Raising a lower bound a few operators at a time: 6 electrons in 4 orbitals of the cation [NH2+]=C=O

The cation CH₂NO⁺ (SMILES [NH2+]=C=O). It lies in the yz plane. Bond lengths in Å: N–C 1.25; C–O 1.12. We keep 6 electrons in 4 localized RHF/cc-pVDZ orbitals, and freeze the other 16. Filled in the mean field: 1 = sp(O), 2 = πy(C–O), 3 = πx(N–C). Empty: 4 = πy*(C–O).

Let a_p and b_p remove an up and a down electron from orbital p, and E_pq = a_p†a_q + b_p†b_q. Then H = Σ h_pq E_pq + ½ Σ (pq|rs) (E_pq E_rs − δ_qr E_ps) is defined by these rounded integrals, with h_pq = h_qp and (pq|rs) = (qp|rs) = (rs|pq). Any others are set to zero. That can drop small repulsion integrals. With that and the rounding, this H is only a model of the active space. Energies are in millihartree.
h11 = −3658, h22 = −3269, h33 = −2424, h44 = −2638, h24 = 321
(11|11) = 908, (11|22) = 615, (11|33) = 220, (11|44) = 497, (22|22) = 635, (22|33) = 282, (22|44) = 551, (33|33) = 601, (33|44) = 362, (44|44) = 575
(12|12) = 63, (13|13) = 2, (14|14) = 50, (23|23) = 2, (24|24) = 154, (34|34) = 6
(11|24) = −201, (22|24) = −99, (33|24) = 66, (44|24) = 8
(12|14) = −52, (23|34) = 2

E₀ is the lowest energy of this finite-basis H for 6 electrons with total spin 0. ⟨H⟩ is linear in the moments γ_pq = ⟨E_pq⟩ and Γ(pq|rs) = ⟨E_pq E_rs⟩ − δ_qr γ_ps, the spin-free one- and two-electron reduced density matrices (RDMs). As H is real, we can take the state to be real, with γ_pq = γ_qp and Γ(pq|rs) = Γ(rs|pq) = Γ(qp|sr). Minimizing ⟨H⟩ over all values of the moments that meet a chosen set of necessary conditions is a semidefinite program, and gives a lower bound (the variational 2-RDM method, or bootstrap).

Our operators are the excitations E_pq, the triplet excitations M_pq = √6 b_p†a_q, the singlet pairs S_pq = b_q a_p + b_p a_q, the triplet pairs T_pq = √6 a_q a_p, the hole pairs S† and T†, and c_p = √2 a_p and c†. The square roots only clear fractions. Averaging a state over all directions of its spin leaves γ and Γ unchanged, so we always do so, for trial states too. Then γ and Γ determine the averages of our operators' products. Normal ordering gives
⟨E_pq†E_rs⟩ = δ_pr γ_qs + Γ(qp|rs)
⟨M_pq†M_rs⟩ = 3δ_pr γ_qs − Γ(qp|rs) − 2Γ(qs|rp)
⟨S_pq†S_rs⟩ = Γ(pr|qs) + Γ(ps|qr)
⟨T_pq†T_rs⟩ = Γ(pr|qs) − Γ(ps|qr)
For holes, add 2δ_pq w_rs + 2δ_rs w_pq − δ_ps w_rq − δ_rq w_ps to each Γ(pq|rs), where w = δ − γ.

The N-representability conditions that we impose are:
- Sum rules, two for the number of electrons and one for the total spin: R = Σ γ_pp − 6, R_pq = Σ_r Γ(pq|rr) − 5γ_pq and V_pq = Σ_r Γ(pr|rq) + γ_pq are zero.
- Box bounds: 0 ≤ γ_pp ≤ 2, 0 ≤ Γ(pp|qq) ≤ 4, and any other γ is within ±1 and Γ within ±2.
- ⟨A†A⟩ ≥ 0 for each single operator A above.
- The square O†O has ⟨O†O⟩ ≥ 0 for every real combination O of the operators in a chosen basis, so that their moment matrix ⟨A†B⟩ is positive semidefinite. It has a block for each type of operator, and the constant 1 counts as type E. Complete blocks give the P (S, T), Q (S†, T†) and G (E, M) conditions. With only two holes, Q alone would already be exact.

This H is small enough to diagonalize, so we do that first. To make a trial state, we take the main kets of the exact lowest state, and optimize and round their amplitudes. This trial state, which we don't normalize, gives an upper bound. In its kets, pq creates the singlet pair a_p†b_q† + a_q†b_p†, and pp creates a_p†b_p†.
ψ = 200|11 22 33⟩ − 29|11 33 44⟩ + 5|11 24 33⟩ − 5|22 33 44⟩
Its energy is U ≈ −12247.290, and its correlation energy, counted from its first ket, is 23. The orbitals hold 2.00, 1.96, 2.00 and 0.04 electrons. By the gap we mean U minus the lower bound, and by a gain or loss a rise or fall of the lower bound. We also solve with complete blocks beforehand, and use that bound and E₀ to judge our progress and decide when to stop.

We start with an empty basis. The bound is then −14706.

At each step we look for single operators or small groups that would rule out the current minimizer, and shortlist them, mainly by cheap estimates that use ψ. We try each candidate by solving again, and keep the one that raises the bound most per operator. Those that we show or work through are picked afterwards: the winner, and a sample that favours large gains and violations. Choices are made before rounding, and ties or very near ties are broken arbitrarily. Gains, losses and computed bounds follow from the rounded gaps, so a very small gain or loss shows as zero. Moments, matrix entries, weights and other diagnostics are each rounded from unrounded values, so they can disagree in the last digits, or show as zero when small. Numbers are computed in floating point unless they are called proved. Proved bounds are rounded outwards, and the windows between them come from the printed numbers, as do percentages. By the minimizer we mean the optimal moments, taken near their analytic centre if they aren't unique.

The dual solution is a certificate: it writes ⟨H⟩ as the bound plus nonnegative terms, such as weighted squares. A term's slack is its value in ψ, so the slacks add up to the gap and show where the bound, or ψ, falls short. In a tight certificate, an operator's square can therefore have a large weight only if the operator nearly annihilates ψ. A certificate's split into squares isn't unique, so squares that we quote in different places can come from different splits.

Step 1. The gap is 2459. We try 22 candidates, and show 10.
Terms with most slack, taking at most one from each block: 265(2 + Γ(24|33)) has 553; 269(2 − Γ(11|24)) has 515; 174(2 + Γ(24|44)) has 346.
(a) The minimizer has Γ(11|24) = 2 (0.08 in ψ; coefficient −402 in ⟨H⟩, counting every term with this moment), Γ(12|41) = 2 (−0.04 in ψ; coefficient −104 in ⟨H⟩), γ22 = 2, γ24 = 0, γ44 = 0, Γ(11|22) = 4, Γ(11|44) = 0, Γ(12|21) = −2 and Γ(14|41) = 0. For O = M12 + M14,
⟨O†O⟩ = [3γ22 − 2Γ(11|22) − Γ(12|21)] + [3γ44 − 2Γ(11|44) − Γ(14|41)] + 2[3γ24 − 2Γ(11|24) − Γ(12|41)] = 0.00 + 0.00 − 12.00 = −12.00, against less than 0.1 in ψ.
Adding M12 and M14 would constrain Γ(11|24) and Γ(12|41), whose box-bound terms have slack 515 + 163 = 678. They gain 829.
(b) The minimizer has Γ(24|33) = −2 (0.08 in ψ; coefficient 132 in ⟨H⟩), γ11 = 2, γ33 = 2, Γ(11|11) = 2, Γ(11|33) = 4, Γ(24|42) = 0 and Γ(33|33) = 2. For O = E24 − 0.7 E11 + 0.7 E33,
⟨O†O⟩ = [γ44 + Γ(24|42)] + 0.49[γ11 + Γ(11|11)] + 0.49[γ33 + Γ(33|33)] − 1.4Γ(11|24) + 1.4Γ(24|33) − 0.98Γ(11|33) = 0.00 + 1.96 + 1.96 − 2.80 − 2.80 − 3.92 = −5.60, against 0.04 in ψ.
Adding E11, E24 and E33 would constrain Γ(24|33) and Γ(11|24), whose box-bound terms have slack 553 + 515 = 1068. They gain 1068.
(c) The minimizer has Γ(12|41) = 2 (−0.04 in ψ; coefficient −104 in ⟨H⟩) and Γ(11|24) = 2 (0.08 in ψ; coefficient −402 in ⟨H⟩). For A = S12† and B = S14†,
⟨A†A⟩ = 2 − γ11 − γ22 + Γ(11|22) + Γ(12|21) = 0
⟨A†B⟩ = −γ24 + Γ(11|24) + Γ(12|41) = 4, ⟨B†B⟩ = 2 − γ11 − γ44 + Γ(11|44) + Γ(14|41) = 0
So O = A − B has ⟨O†O⟩ = −8.0, against 0 in ψ.
Adding S12† and S14† would constrain Γ(11|24) and Γ(12|41), whose box-bound terms have slack 515 + 163 = 678. They gain 432.
Gains from other candidates: E24, E42 and E44 → 697; M11 and M42 → 306; M14 and M21 → 208; M22 and M24 → 186; M23 and M43 → 382; M24 and M44 → 428; S12 and S14 → 416.
We keep M12 and M14. Since M12 puts an electron into the nearly full sp(O), it nearly annihilates ψ, and its square averages to only 0.0037 there. The new certificate has M12 in the square of M14 + 0.99 M12, with weight 100, and its cross terms with M12 supply all of the coefficient −402 of Γ(11|24) in ⟨H⟩.

In tables, O combines the new operators, and perhaps some already in the basis, so that its square has a negative average at the minimizer.

Step 2. The gap is 1630. We try 22 candidates, and show 8.
Terms with most slack: 214(2 − Γ(22|24)) has 418; 137(2 + Γ(24|33)) has 286.
The off-diagonal moments that lower the minimizer's energy most, relative to ψ, are Γ(22|24) = 2 (0.05 in ψ; coefficient −198 in ⟨H⟩), Γ(24|33) = −2 (0.08 in ψ; coefficient 132 in ⟨H⟩) and Γ(24|24) = −2 (−0.28 in ψ; coefficient 154 in ⟨H⟩).
The minimizer has Γ(24|24) = −2 (−0.28 in ψ; coefficient 154 in ⟨H⟩), γ22 = 2, γ44 = 0, Γ(22|22) = 2 and Γ(44|44) = 0. For O = S22† + 0.6 S44†,
⟨O†O⟩ = [4 − 4γ22 + 2Γ(22|22)] + 0.36[4 − 4γ44 + 2Γ(44|44)] + 2.4Γ(24|24) = 0.00 + 1.44 − 4.80 = −3.36, against 0.81 in ψ.
Adding S22† and S44† would constrain Γ(24|24), whose box-bound term has slack 264. They gain 286.
Other candidates:
add | O | ⟨O†O⟩ | in ψ | gain
E14, E21 | E14 − E21 | −4.0 | 0.04 | 208
E22, E24, E33 | E24 − 0.7 E22 + 0.7 E33 | −5.3 | 0.07 | 747
M21 | M12 − M21 | −12 | 0.2 | 334
M41 | M12 + 0.6 M41 | −5.0 | 2.1 | 273
S11, S22, S24 | S24 − 0.7 S11 − 0.7 S22 | −11 | 3.8 | 624
S11†, S22†, S24† | S11† + S22† − S24† | −25 | 0.1 | 724
S24†, S33† | S24† + S33† | −8.0 | <0.01 | 8
We keep M21, which moves an electron from sp(O) to πy(C–O) and flips its spin. Since M21 puts an electron into the nearly full πy(C–O), it nearly annihilates ψ, and its square averages to only 0.13 there. The new certificate has M21 in the square of M21 + 0.36 M14 − 0.22 M12, with weight 48, and its cross terms with M21 supply all of the coefficient −104 of Γ(12|14) in ⟨H⟩.

Step 3. The gap is 1296. We try 22 candidates, and show 7.
(a) The minimizer has Γ(24|33) = −2 (0.08 in ψ; coefficient 132 in ⟨H⟩), γ33 = 2, γ44 = 0, Γ(24|42) = 0 and Γ(33|33) = 2. For O = E24 + 0.4 E33,
⟨O†O⟩ = [γ44 + Γ(24|42)] + 0.16[γ33 + Γ(33|33)] + 0.8Γ(24|33) = 0.00 + 0.64 − 1.60 = −0.96, against 0.75 in ψ.
Adding E24 and E33 would constrain Γ(24|33), whose box-bound term has slack 286. They gain 213.
(b) The minimizer has Γ(14|14) = −2 (−0.05 in ψ; coefficient 50 in ⟨H⟩), γ11 = 2, Γ(11|44) = 0 and Γ(14|41) = 0. For O = M14 − 0.6 M41,
⟨O†O⟩ = [3γ44 − 2Γ(11|44) − Γ(14|41)] + 0.36[3γ11 − 2Γ(11|44) − Γ(14|41)] + 3.6Γ(14|14) = 0.00 + 2.16 − 7.20 = −5.04, against 1.9 in ψ.
Adding M41 would constrain Γ(12|41) and Γ(14|14), whose box-bound terms have slack 144 + 98 = 242. It gains 111.
Gains from other candidates: E22, E24, E33 and E42 → 1006; M11, M22 and M24 → 613; M22 and M24 → 390; T12† and T14† → 215; T23† and T34† → 215.
We keep E22, E24, E33 and E42. The new certificate has E33 in the square of E24 − 0.28 E22 + 0.25 E42 + 0.23 E33, with weight 305.

Step 4. The gap is 289.7. We try 22 candidates, and show 10.
(a) The minimizer has Γ(12|41) = −2 (−0.04 in ψ; coefficient −104 in ⟨H⟩), Γ(14|14) = −2 (−0.05 in ψ; coefficient 50 in ⟨H⟩), γ11 = 2.00, γ22 = 1.92, γ24 = 0.25, γ44 = 0.09, Γ(12|14) = 0.02, Γ(12|21) = −1.91 and Γ(14|41) = −0.08. For O = E14 + 0.8 E12 + 0.5 E41,
⟨O†O⟩ = [γ44 + Γ(14|41)] + 0.64[γ22 + Γ(12|21)] + 0.25[γ11 + Γ(14|41)] + 1.6[γ24 + Γ(12|41)] + Γ(14|14) + 0.8Γ(12|14) = 0.01 + 0.01 + 0.48 − 2.80 − 2.00 + 0.02 = −4.28, against 0.44 in ψ.
Adding E12, E14 and E41 would constrain Γ(14|14) and Γ(12|41), whose box-bound terms have slack 98 + 32 = 130. They gain 161.4, though none of them helps alone.
(b) The minimizer has Γ(11|44) = 0.16. For O = M14 − 0.6 M41,
⟨O†O⟩ = [3γ44 − 2Γ(11|44) − Γ(14|41)] + 0.36[3γ11 − 2Γ(11|44) − Γ(14|41)] + 3.6Γ(14|14) = 0.03 + 2.07 − 7.20 = −5.10, against 1.9 in ψ.
Adding M41 would constrain Γ(14|14) and Γ(12|41), whose box-bound terms have slack 98 + 32 = 130. It gains 96.7.
(c) The minimizer has Γ(23|34) = 2 (−0.04 in ψ; coefficient 4 in ⟨H⟩) and γ24 = 0.25 (0.04 in ψ; coefficient 642 in ⟨H⟩). For A = T23† and B = T34†,
⟨A†A⟩ = 6 − 3γ22 − 3γ33 + Γ(22|33) − Γ(23|32) = 0
⟨A†B⟩ = 3γ24 + Γ(23|34) − Γ(24|33) = 2.63, ⟨B†B⟩ = 6 − 3γ33 − 3γ44 + Γ(33|44) − Γ(34|43) = 0
So O = A − B has ⟨O†O⟩ = −5.3, against 0 in ψ.
Adding T23† and T34† would constrain Γ(23|34), whose box-bound term has slack 112. They gain 69.8.
Gains from other candidates: E23 and E43 → 84.3; E32 and E34 → 137.9; M13 and M31 → 4.0; M23, M32 and M34 → 57.3; S11 and S44 → 91.0; S23 and S34 → 83.2; S23† and S34† → 81.7.
We keep M41, which moves an electron from sp(O) to πy*(C–O) and flips its spin. To see why M14 and M41 go together, note that M14|22 33 44⟩ = −M41|11 22 33⟩. These kets have amplitudes −5 and 200 in ψ, so they cancel in M14 − 0.025 M41. Its square averages to 0.000002 in ψ, against 0.0037 for M14 alone. The new certificate has M41 in the square of M14 + 0.62 M12 − 0.05 M41 + …, with weight 180, and its cross terms with M41 supply all of the coefficient 50 of Γ(14|14) in ⟨H⟩.

Step 5. The gap is 193.0. We try 22 candidates, and show 10.
Terms with most slack: 55(2 − Γ(23|34)) has 112; 17(2 + Γ(12|41)) has 32.
(a) The minimizer has Γ(23|34) = 2 (−0.04 in ψ; coefficient 4 in ⟨H⟩). For A = M24 and B = M33,
⟨A†A⟩ = 3γ44 − 2Γ(22|44) − Γ(24|42) = 0
⟨A†B⟩ = −2Γ(23|34) − Γ(24|33) = −4.13, ⟨B†B⟩ = 3γ33 − 3Γ(33|33) = 0
So O = A + B has ⟨O†O⟩ = −8.3, against 0.12 in ψ.
Adding M24 and M33 would constrain Γ(23|34), whose box-bound term has slack 112. They gain 122.3, though neither helps alone.
(b) The minimizer has Γ(13|13) = −2 (0.00 in ψ; coefficient 2 in ⟨H⟩), γ11 = 1.99, γ33 = 2, Γ(11|33) = 3.98 and Γ(13|31) = −1.99. For O = M13 − M31,
⟨O†O⟩ = [3γ33 − 2Γ(11|33) − Γ(13|31)] + [3γ11 − 2Γ(11|33) − Γ(13|31)] + 6Γ(13|13) = 0.03 + 0.00 − 12.00 = −11.97, against less than 0.1 in ψ.
Adding M13 and M31 would constrain Γ(13|13), whose box-bound term has slack 4. They gain 4.0, though neither helps alone. The new minimizer satisfies this square mainly by moving Γ(13|13) from −2 to 0.00.
(c) The minimizer has Γ(23|34) = 2 (−0.04 in ψ; coefficient 4 in ⟨H⟩), γ22 = 1.92, γ24 = 0.25, γ44 = 0.09, Γ(23|32) = −1.92 and Γ(34|43) = −0.09. For O = E32 − E34,
⟨O†O⟩ = [γ22 + Γ(23|32)] + [γ44 + Γ(34|43)] − 2[γ24 + Γ(23|34)] = 0.00 + 0.00 − 4.50 = −4.50, against 0 in ψ.
Adding E32 and E34 would constrain Γ(23|34), whose box-bound term has slack 112. They gain 142.4, though neither helps alone.
Gains from other candidates: E11 → 22.1; E23 and E34 → 8.0; M23 and M32 → 4.0; M23, M32 and M34 → 57.4; S23 and S34 → 82.9; S23† and S34† → 85.3; T23† and T34† → 78.6.
We keep E32 and E34.

Step 6. The gap is 50.6. We try 22 candidates, and show 10.
Terms with most slack: 6.0(2 + Γ(34|34)) has 12; the square of E24 − 0.29 E22 + 0.26 E42 + 0.25 E33 with weight 291 has 10; 4.0(2 + Γ(23|43)) has 8.
(a) The minimizer has Γ(23|43) = −2 (0.00 in ψ; coefficient 4 in ⟨H⟩), γ22 = 1.95, γ33 = 2, Γ(23|32) = −1.95 and Γ(34|43) = −0.05. For O = E32 + 0.6 E43,
⟨O†O⟩ = [γ22 + Γ(23|32)] + 0.36[γ33 + Γ(34|43)] + 1.2Γ(23|43) = 0.00 + 0.70 − 2.40 = −1.70, against 0.70 in ψ.
Adding E43 would constrain Γ(34|34) and Γ(23|43), whose box-bound terms have slack 12 + 8 = 20. It gains 19.6.
(b) The minimizer has γ44 = 0.05, Γ(22|44) = 0.05, Γ(24|42) = 0.05 and Γ(33|33) = 2. For O = S24† + S33†,
⟨O†O⟩ = [2 − γ22 − γ44 + Γ(22|44) + Γ(24|42)] + [4 − 4γ33 + 2Γ(33|33)] + 4Γ(23|43) = 0.10 + 0.00 − 8.00 = −7.90, against less than 0.01 in ψ.
Adding S24† and S33† would constrain Γ(23|43), whose box-bound term has slack 8. They gain 8.0.
(c) The minimizer has Γ(23|23) = −2 (0.00 in ψ; coefficient 2 in ⟨H⟩) and Γ(23|43) = −2 (0.00 in ψ; coefficient 4 in ⟨H⟩). For A = M23, B = M32 and C = M34,
⟨A†A⟩ = 3γ33 − 2Γ(22|33) − Γ(23|32) = 0.16
⟨A†B⟩ = −3Γ(23|23) = 6, ⟨B†B⟩ = 3γ22 − 2Γ(22|33) − Γ(23|32) = 0
⟨A†C⟩ = −3Γ(23|43) = 6, ⟨B†C⟩ = 3γ24 − Γ(23|34) − 2Γ(24|33) = −1.46, ⟨C†C⟩ = 3γ44 − 2Γ(33|44) − Γ(34|43) = 0
So O = A − 0.8B − 0.8C has ⟨O†O⟩ = −21, against 0.1 in ψ.
Adding M23, M32 and M34 would constrain Γ(23|43) and Γ(23|23), whose box-bound terms have slack 8 + 4 = 12. They gain 15.2, though none of them helps alone.
Gains from other candidates: the constant → 3.2; E23 → 12.0; M23 and M34 → 8.0; M34 and M43 → 11.8; S33 and S44 → 11.7; S11†, S22† and S33† → 8.2; S11† and S33† → 4.0.
We keep E43, which moves an electron from πx(N–C) to πy*(C–O). The new certificate has E43 in the square of E34 + 0.67 E32 + 0.05 E43, with weight 61, and its cross terms with E43 supply all of the coefficient 6 of Γ(34|34) in ⟨H⟩.

Step 7. The gap is 31.0. We try 22 candidates, and show 8.
Slack in each block or other part of the certificate, leaving out any that rounds to zero: box bounds 8.0, single operators 7.9, E 10.3, M 4.8.
Terms with most slack: the square of E24 − 0.29 E22 + 0.26 E42 + 0.25 E33 with weight 292 has 10; the square of S22† with weight 62 has 5; the square of M12 − 0.94 M21 − 0.79 M14 + 0.17 M41 with weight 15 has 5.
add | O | ⟨O†O⟩ | in ψ | gain
E13, E31 | E13 + E31 | −4.0 | <0.01 | 4.0
E23 | E23 + E32 | −3.9 | 0.04 | 4.2
M13, M31 | M13 − M31 | −12 | <0.1 | 4.0
M23, M32 | M23 − M32 | −12 | 0.1 | 4.0
M32, M34 | M32 + M34 | −2.9 | 0 | 2.8
S22, S44 | S44 + 0.2 S22 | −0.20 | 0.014 | 9.1
S22†, S44† | S22† + 0.2 S44† | −0.21 | 0.012 | 11.2
S23†, S34† | S23† − S34† | −1.4 | 0 | 2.9
We keep S22† and S44†. Note that S22†|11 33 44⟩ = S44†|11 22 33⟩. These kets have amplitudes −29 and 200 in ψ, so they cancel in S22† + 0.14 S44†. Its square averages to 0.00010 in ψ, against 0.082 for S22† alone. The new certificate has S44† in the square of S22† + 0.15 S44†, with weight 78, and its cross terms with S44† supply 46 of the coefficient 154 of Γ(24|24) in ⟨H⟩.

Step 8. The gap is 19.84. We try 21 candidates, and show 9.
Slack by part: box bounds 8.0, single operators 0.2, E 3.6, M 8.0.
Terms with most slack: the square of M21 − 0.56 M12 + 0.47 M14 − 0.16 M41 with weight 24 has 8; 2.0(2 + Γ(13|13)) has 4.0.
(a) The minimizer has Γ(23|23) = −2 (0.00 in ψ; coefficient 2 in ⟨H⟩), γ22 = 1.95, γ33 = 2.00, Γ(22|22) = 1.95 and Γ(33|33) = 2.00. For O = S22† + S33†,
⟨O†O⟩ = [4 − 4γ22 + 2Γ(22|22)] + [4 − 4γ33 + 2Γ(33|33)] + 4Γ(23|23) = 0.10 + 0.00 − 8.00 = −7.90, against 0.08 in ψ.
Adding S33† would constrain Γ(23|23), whose box-bound term has slack 4.0. It gains 4.30.
(b) The minimizer has γ24 = −0.30 (0.04 in ψ; coefficient 642 in ⟨H⟩), γ44 = 0.05, Γ(24|33) = 0.12 and Γ(24|42) = 0.00. For O = E24 − 0.5 E33 + 1,
⟨O†O⟩ = [γ44 + Γ(24|42)] + 0.25[γ33 + Γ(33|33)] + 1 − Γ(24|33) + 2γ24 − γ33 = 0.05 + 1.00 + 1.00 − 0.12 − 0.60 − 2.00 = −0.67, against 0.044 in ψ.
Adding the constant gains 6.83.
(c) The minimizer has Γ(22|24) = 0.39 (0.05 in ψ; coefficient −198 in ⟨H⟩) and Γ(22|44) = 0.01. For O = S22† − S24†,
⟨O†O⟩ = [4 − 4γ22 + 2Γ(22|22)] + [2 − γ22 − γ44 + Γ(22|44) + Γ(24|42)] − 2[2Γ(22|24) − 2γ24] = 0.10 + 0.01 − 2.76 = −2.65, against 0.06 in ψ.
Adding S24† gains 7.14.
Gains from other candidates: E11 → 6.73; E23 → 4.22; M13 and M31 → 4.00; M24 and M44 → 6.98; S22 and S24 → 3.88; S24 and S44 → 6.89.
We keep S24†, which puts a singlet pair into πy(C–O) and πy*(C–O).

Step 9. The gap is 12.70. We try 17 candidates, and show 7.
Slack by part: box bounds 8.0, E 2.3, M 2.3, S† 0.1.
(a) The minimizer has Γ(23|23) = −2 (0.00 in ψ; coefficient 2 in ⟨H⟩), γ22 = 1.94, γ33 = 1.99 and Γ(23|32) = −1.94. For O = E23 + E32,
⟨O†O⟩ = [γ33 + Γ(23|32)] + [γ22 + Γ(23|32)] + 2Γ(23|23) = 0.05 + 0.00 − 4.00 = −3.95, against 0.04 in ψ.
Adding E23 would constrain Γ(23|23), whose box-bound term has slack 4.0. It gains 4.61.
(b) The minimizer has Γ(22|22) = 1.94 and Γ(33|33) = 1.99. For O = S22† + S33†,
⟨O†O⟩ = [4 − 4γ22 + 2Γ(22|22)] + [4 − 4γ33 + 2Γ(33|33)] + 4Γ(23|23) = 0.12 + 0.02 − 8.00 = −7.86, against 0.08 in ψ.
Adding S33† would constrain Γ(23|23), whose box-bound term has slack 4.0. It gains 4.78.
(c) The minimizer has Γ(13|13) = −2 (0.00 in ψ; coefficient 2 in ⟨H⟩). For A = M13 and B = M31,
⟨A†A⟩ = 3γ33 − 2Γ(11|33) − Γ(13|31) = 0
⟨A†B⟩ = −3Γ(13|13) = 6, ⟨B†B⟩ = 3γ11 − 2Γ(11|33) − Γ(13|31) = 0
So O = A − B has ⟨O†O⟩ = −12, against less than 0.1 in ψ.
Adding M13 and M31 would constrain Γ(13|13), whose box-bound term has slack 4.0. They gain 4.00, though neither helps alone.
Gains from other candidates: E13 and E31 → 3.97; M23 and M34 → 0.58; S11, S22 and S33 → 2.45; S22, S33 and S44 → 3.07.
We keep S33†, which puts a singlet pair into πx(N–C). The new certificate has S33† in the square of S33† + 0.002 S22† + …, with weight 256, and its cross terms with S33† supply all of the coefficient 2 of Γ(23|23) in ⟨H⟩.

Step 10. The gap is 7.92. We try 16 candidates, and show 3.
Terms with most slack: 2.0(2 + Γ(13|13)) has 4.0; the square of M12 − 0.42 M21 − 0.31 M14 + … with weight 42 has 1.9; the square of E24 − 0.29 E22 + 0.26 E33 + 0.16 E42 with weight 301 has 1.7.
(a) The minimizer has Γ(13|13) = −2 (0.00 in ψ; coefficient 2 in ⟨H⟩), γ11 = 1.99, γ33 = 2.00, Γ(11|11) = 1.99 and Γ(33|33) = 2.00. For O = S11† + S33†,
⟨O†O⟩ = [4 − 4γ11 + 2Γ(11|11)] + [4 − 4γ33 + 2Γ(33|33)] + 4Γ(13|13) = 0.02 + 0.00 − 8.00 = −7.98, against less than 0.01 in ψ.
Adding S11† would constrain Γ(13|13), whose box-bound term has slack 4.0. It gains 6.39.
(b) The minimizer has Γ(13|31) = −1.99. For O = E13 + E31,
⟨O†O⟩ = [γ33 + Γ(13|31)] + [γ11 + Γ(13|31)] + 2Γ(13|13) = 0.01 + 0.00 − 4.00 = −3.99, against less than 0.01 in ψ.
Adding E13 and E31 would constrain Γ(13|13), whose box-bound term has slack 4.0. They gain 4.00, though neither helps alone.
Gains from other candidates: M13 and M31 → 4.00.
We keep S11†, which puts a singlet pair into sp(O). Note that S11†|22 33 44⟩ = S44†|11 22 33⟩. These kets have amplitudes −5 and 200 in ψ, so they cancel in S11† + 0.025 S44†. Its square averages to 0 in ψ, against 0.0024 for S11† alone. The new certificate has S11† in the square of S11† + 0.19 S22† − 0.08 S24† + 0.05 S44† + 0.004 S33†, with weight 130, and its cross terms with S11† supply all of the coefficient 2 of Γ(13|13) in ⟨H⟩.

If a square averages to −v at the minimizer, forcing it up to zero should raise the bound by about kv²/2, where k is its stiffness. A new operator often gains more than that, since it allows other squares too. One extra solve gives the stiffness of every square: 1/k = gᵀ(∇²Φ)⁻¹g, where g is the gradient of that average with respect to the independent moments, and Φ = −μ Σ log det is the interior-point solver's barrier, summed over the blocks and scalar inequalities, at the central path's point with μ = gap/200. These estimates can be a poor guide, so we leave them out at steps where box bounds account for much of the gap, and out of a step's table, or its set of worked examples, if that has an estimate far above the gap.

Step 11. The gap is 1.528. We try 15 candidates, and show 8.
Slack by part: E 1.48, M 0.01, S† 0.04.
Terms with most slack: the square of E24 − 0.28 E22 + 0.26 E33 + 0.15 E42 with weight 311 has 1.47.
add | lowest eigenvector of the enlarged matrix | eigenvalue −v | eigenvector's square in ψ | k | kv²/2 | gain
1 | 0.6 E24 + 0.4 E33 − 0.1 E22 − 0.6 + … | −0.010 | 0.0009 | 28000 | 1.4 | 1.493
E11 | 0.7 E24 + 0.5 E33 − 0.5 E11 + 0.1 E42 + … | −0.020 | 0.0009 | 5700 | 1.1 | 1.481
E44 | 0.7 E24 − 0.4 E44 − 0.4 E22 + 0.4 E33 + … | −0.020 | 0.0010 | 5400 | 1.1 | 1.477
M24, M33, M42 | 0.7 M33 − 0.7 M24 + 0.1 M42 | −0.018 | <0.0001 | 6100 | 1.0 | 1.091
M24, M42, M44 | 0.7 M24 + 0.7 M44 − 0.1 M42 | −0.037 | 0.0001 | 1200 | 0.82 | 1.494
S12†, S14† | 0.7 S12† + 0.7 S14† | −0.0071 | 0 | 38000 | 1.0 | 0.881
S23†, S34† | 0.7 S23† + 0.7 S34† | −0.022 | 0 | 4600 | 1.1 | 1.491
T23†, T34† | 0.7 T23† − 0.7 T34† | −0.022 | 0 | 4600 | 1.1 | 1.494
We keep the constant.

With 17 operators added, the bound is −12247.325 and the gap is 0.035. We stop here, because little is left to gain in this way.

To judge what completing one block would gain, we can add up kv²/2 over the negative eigenvectors that it would have at the last minimizer:
block | lowest eigenvalue | Σ kv²/2 | gain
E | −0.000016 | 0.001 | 0.002
M | −0.000031 | 0.002 | 0.002
S | 0.0002 | 0 | 0.000
S† | −0.000012 | 0.001 | 0.001
T | 0.0033 | 0 | 0.000
T† | −0.000024 | 0.002 | 0.001
Completing every block, which gives all of P, Q and G, would leave a gap of 0.033. Adding the T1 and T2 conditions as well, ⟨O†O + OO†⟩ ≥ 0 for every cubic O, would leave 0.033.

To see which of the first 10 choices still matter, we take each out of the final basis in turn:
operators | gain when added | loss if removed now
M12, M14 | 829 | 476
M21 | 334 | 0.122
E22, E24, E33, E42 | 1006 | 174.4
M41 | 96.7 | 0.037
E32, E34 | 142.4 | 77.7
E43 | 19.6 | 0.003
S22†, S44† | 11.2 | 23.53
S24† | 7.14 | 1.925
S33† | 4.78 | 8.20
S11† | 6.39 | 6.22

Call an orbital full if it holds over 1.5 electrons in ψ, empty if under 0.5, and otherwise half-full. This is what the bound loses when a whole class of operators is taken out of the basis, leaving aside the constant and any linear operators:
block | takes electrons from | puts them into | operators | loss
E | full | full | 3 | 323
E | empty | full | 2 | 158.4
E | full | empty | 2 | 1.532
M | full | full | 2 | 476
M | empty | full | 1 | 476
M | full | empty | 1 | 0.037
S† | – | full, full | 3 | 28.12
S† | – | empty, full | 1 | 1.925
S† | – | empty, empty | 1 | 16.95

For a proof in whole numbers, we take the conditions that we chose, and leave out operators or split blocks wherever that loses little. We then search for whole numbers near their sum-of-squares certificate for 100⟨H⟩, by lattice reduction and simulated annealing, having found nothing good enough for 20⟨H⟩ or 40⟨H⟩. Each Gram matrix Z below is given by its lower triangle. It is positive semidefinite, since in Gaussian elimination every pivot is positive, and so Σ Z_AB ⟨A†B⟩ ≥ 0.

E24: 28882
1: −13304 7600
E33: 7301 −4134 2252
E42: 4152 −1907 1047 597
E22: −1306 634 −350 −188 63
Pivots: 28882, 1472, 2.6, 0.06, 0.02

E32: 23211
E34: −3776 9511
E43: −40 96 1
Pivots: 23211, 8897, 0.03

M14: 12760
M12: 9205 10573
M21: 1412 1668 264
M41: −276 −190 −29 6
Pivots: 12760, 3933, 0.52, 0.006

S33†: 14369
S22†: 50 12429
S11†: 50 4077 11143
S24†: 120 −5317 −767 2982
S44†: 102 1774 836 −714 261
Pivots: 14369, 12429, 9806, 609, 0.02

Single squares, with |O|² = O†O: 20828|S14†|² + 35184|S12†|² + 10019|T34†|² + 9133|T23†|²
Sum rules: −138194 R + 25138 R11 + 22852 R22 − 3496 R24 − 3085 R33 + 29266 R44 − 2024 V11 − 16023 V22 + 7952 V24 + 2145 V33 − 1038 V44
Subtract the averages of all these from 100⟨H⟩. For example, these coefficients of 100⟨H⟩ split as follows:
γ24: 64200 = −40586 (E) + 55230 (M) + 24124 (S†) + 25432 (sum rules)
Γ(11|24): −40200 = −36704 (M) − 3496 (sum rules)
Γ(12|21): 6300 = −10837 (M) + 35184 (single squares) − 18047 (sum rules)
Γ(12|41): −10400 = −18352 (M) + 7952 (sum rules)
Γ(13|31): 200 = 121 (sum rules) + 79 (remainder)
Γ(22|24): −19800 = −2988 (E) − 21268 (S†) + 4456 (sum rules)
Γ(24|24): 15400 = 8304 (E) + 7096 (S†)
Γ(24|33): 13200 = 16696 (E) − 3496 (sum rules)
The remainder is −1222472 − 118γ11 − 829γ33 − 53Γ(11|33) + 79Γ(13|31), which by the box bounds is at least −1224736.
So E₀ ≥ −1224736/100. The computed bound was −12247.325, so this shorter proof gives up 0.035.

With the trial state, we have proved −12247.360 ≤ E₀ ≤ −12247.290, a window of 0.070, or 0.30% of ψ's correlation energy. Our earlier diagonalization gave E₀ ≈ −12247.323, so the lower bound is off by 0.037 and the upper by 0.033.